Zero-point isotope shift between ²⁴Mg¹²C and ²⁶Mg¹²C

The ³Σ⁻ state of ²⁴Mg¹²C, not rotating and with electron spin ignored, is modelled in cm⁻¹ on the whole line by

H = −5.39556 d²/dx² + V, V = 12430y² + 100y³ − 500y⁴ − 200y⁵, y = 1 − e⁻ˣ < 1.

Here x = 1.6(r − 2.093) for a bond length r in Å, and the reduced mass 7.99834 u gives the kinetic coefficient K = 5.39556. V was fitted to B3LYP/def2-TZVPP energies from 1.79 to 2.69 Å (rms error 4 cm⁻¹ about its unrounded minimum) and made to keep a single well outside that range; the rounded numbers define H.

For ²⁶Mg¹²C (reduced mass 8.20879 u) V is the same and K = 5.25723. With E(K) the lowest eigenvalue, bound Δ = E(5.39556) − E(5.25723), and the rms spread of r in ²⁴Mg¹²C. All claims are about this model, not about experiment.

Bounds, including derived ones and any figure marked "at least", are rounded outwards (lower ones down, upper ones up). Percentages of Δ come from the printed bounds, and ⟨V⟩ is the printed upper bound less the kinetic energy.

Sturm's theorem gives V ≥ 11806.8(y + 0.00084)² − 0.17, a Morse curve, so at each K used below

E(K) ≥ 1.00084√(11806.8K) − K/4 − 0.17.

This is 251.09 for ²⁴Mg¹²C and 247.86 for ²⁶Mg¹²C. The state exp(−px − be⁻ˣ) has kinetic energy Kp/2. For ²⁴Mg¹²C, p = 47.5 and b = 48 give 128.14455 and ⟨V⟩ ≈ 129.32951, so E ≤ 257.47406, with energy variance 0.5358. For ²⁶Mg¹²C, p = 48.1 and b = 48.6 give 126.43638 and ⟨V⟩ ≈ 127.73465, so E ≤ 254.17103, with energy variance 0.3486. From V ≥ 11800(y + 0.001)² − 1, the next levels are at least 744.5 and 735.1. Temple's inequality subtracts 0.5358/487.03 and 0.3486/480.93, leaving the lower bounds 257.47295 and 254.17029.

Subtracting gives −4 ≤ Δ ≤ 10 with the Morse bound, which does not even fix the sign. But H is linear in K, so E(K) is concave, and the slope Δ/0.13833 lies between those of chords reaching a distance h further out on either side, to fictitious masses. Errors in E are then multiplied by 0.13833/h, while curvature costs more as h grows. With h = 3, the Morse formula gives E(8.39556) ≥ 312.83 and E(2.25723) ≥ 162.65, so

(312.83 − 257.47406)/3 ≤ Δ/0.13833 ≤ (254.17103 − 162.65)/3, or 2.5 ≤ Δ ≤ 4.3.

The table repeats this with three grades of bound on E, each also calculated at the fictitious masses. The last multiplies the trial state by a sextic in y (6 ms per mass), which gives [257.4735779, 257.4735780] and [254.1706923, 254.1706924] for the two real ones.

Δ from | Morse | Temple | Temple, 7 functions
subtraction | [−4, 10] | [3.3019, 3.3038] | [3.3028855, 3.3028857]
h = 3 | [2.5, 4.3] | [2.9, 4.1] | [2.9, 4.1]
h = 0.8 | [1.9, 4.5] | [3.16, 3.47] | [3.16, 3.47]
h = 0.2 | [−1.3, 7.7] | [3.25, 3.36] | [3.25, 3.36]
h = 0.05 | [−15, 21] | [3.271, 3.335] | [3.273, 3.333]
h = 0.01 | [−86, 91] | [3.269, 3.335] | [3.279, 3.327]

With the Morse bound, chords at h = 3 narrow the width from 424% of Δ to 54%. With Temple's, subtraction (0.058% of Δ) beats the best chords (1.9%, at h = 0.05). With 7 functions, subtraction (6.1×10⁻⁶% of Δ) beats the best chords (1.5%, at h = 0.01). The table's best ends give 3.3028855 ≤ Δ ≤ 3.3028857 cm⁻¹. The harmonic rule √12430·(√5.39556 − √5.25723) = 3.34129 is too high by at least 0.038; less the Morse term 0.13833/4 it is 3.30671, too high by at least 0.0038.

The slope dE/dK is ⟨−d²/dx²⟩. Chords to K = 5.39556 ± 0.005, with 11 functions, put it between 23.7154 and 23.7267, so Heisenberg's inequality gives Var x ≥ 1/(4·23.7267). In the other direction, the sum rule Σₙ(Eₙ − E₀)|x₀ₙ|² = 5.39556 gives Var x ≤ 5.39556/(E₁ − E₀). From V ≥ 11800(y + 0.001)² − 1, E₂ ≥ 1228, and Lehmann's method with 10 functions proves E₁ − E₀ ≥ 506.627. Dividing by the scale 1.6 Å⁻¹, the rms spread of r in ²⁴Mg¹²C lies in [6.415, 6.450] pm. A grid solution has 6.433 pm, with 1.1% of the sum rule beyond n = 1 (both uncertified). The harmonic value 6.3791 pm is too low by at least 0.035 pm.

Gaps and ratios use the printed bounds unless stated. Intermediate decimals and uncertified values are each rounded from full precision.